Stretching zero-point energy of singlet ClSiBr

Consider the 2 bonds of singlet ClSiBr, leaving out all other motion: 1 is Si–Cl (2.093 Å, a = 1.54 Å⁻¹); 2 is Si–Br (2.274 Å, a = 1.39 Å⁻¹). With Δrᵢ a bond's extension and aᵢ its Morse parameter, let xᵢ = aᵢΔrᵢ ∈ ℝ, pᵢ = −i∂/∂xᵢ and yᵢ = 1 − exp(−xᵢ). Wilson's kinetic matrix and B3LYP/def2-TZVPP force constants, rounded and without couplings under 0.4%, give symmetric matrices g and f. In cm⁻¹, H = p·gp + y·fy, with

p·gp = 2.57p₁² + 1.58p₂² − 0.55p₁p₂,
y·fy = 24200y₁² + 23400y₂² + 5600y₁y₂.

Bound its lowest eigenvalue E. All claims are about this model, not about experiment.

Bounds, including any figure marked "at least" or "at most", are rounded outwards (lower ones down, upper ones up); within lower bounds, ε and d·η/2 are rounded up, and the bonds' energies down, while the full N is shrunk slightly. The percentages below come from the printed numbers.

Uncoupled, each bond would be a Morse oscillator with energy √(gᵢᵢfᵢᵢ) − gᵢᵢ/4, in all 248.745 + 191.886 = 440.631. Since |2gᵢⱼpᵢpⱼ| ≤ ε(gᵢᵢpᵢ² + gⱼⱼpⱼ²) for ε = |gᵢⱼ|/√(gᵢᵢgⱼⱼ), and likewise for f, paying for the cross terms leaves the shares (0.863, 0.863) of the gᵢᵢ and (0.882, 0.882) of the fᵢᵢ. So E ≥ 217.02 + 167.41 = 384.43, and with one quantum in bond 2 the next level is at least 717.21.

Completing a square with any vector field F(x) gives p·gp ≥ div F − F·g⁻¹F. Take F = N(y − η) for a matrix N with diagonal d, so that div F = Σdᵢ(1 − yᵢ), and put η = f⁻¹d/2. What remains is a quadratic form, and

E ≥ tr N − d·η/2 whenever f − Nᵀg⁻¹N ⪰ 0.

For N = diag(245.3, 188.6) that matrix has the pivots 342, 9.95, and E ≥ 433.9 − 0.90. The choice N = √(gf) makes the matrix vanish. Its trace is half the sum of the harmonic frequencies 380.9, 495.4, which before their rounding is at least 438.1479. It has d = (247.86, 190.29) and η = (0.00472, 0.00350), whose unrounded values give d·η/2 ≤ 0.9177. A rounded version that passes the test exactly is N = [247.85, 1.74; −5.09, 190.29], which gives 437.222.

From above, take the product of exp(−bᵢ(1 − mᵢ)xᵢ + bᵢyᵢ), with b = (97.04, 121.7) and means ⟨y⟩ = m = (0.00474, 0.00354). Its energy is 219.91 (kinetic) + 219.90 (variances) + 0.93 (m·fm). Ritz's method multiplies it by polynomials in y. Each distance below is to the best opposite bound, 437.236323 or 437.236408, relative to the anharmonic correction 0.9177.

method | bound | distance | time
N diagonal | ≥ 433.00 | 462% | 20 ms
N full (4 entries) | ≥ 437.2302 | 0.68% | 1 ms
degree 0 (1 function) | ≤ 440.8 | 388% | 10 ms
degree 2 (6 functions) | ≤ 437.276 | 4.3% | 10 ms
degree 4 (15 functions) | ≤ 437.23702 | 0.076% | 10 ms
degree 6 (28 functions) | ≤ 437.236408 | 0.0093% | 10 ms

Temple's inequality, with the variance 0.02357 at degree 6 and the next level's bound 717.21, gives E ≥ 437.236323. That beats the full N. So 437.236323 ≤ E ≤ 437.236408 for singlet ClSiBr, and the uncoupled value is too high by at least 3.3.

Relative to the diagonal, bonds 1 and 2 are coupled by −0.136 in g and 0.118 in f, and their y's have correlation −0.126 in the Ritz state. Ignoring it costs at most 4.3 from below (N diagonal) and at most 3.6 from above (a product).

Gaps and ratios use the printed bounds unless stated. Intermediate decimals and uncertified values are each rounded from full precision. The final lower bound is from Temple's inequality. The rounded N that is printed proves less.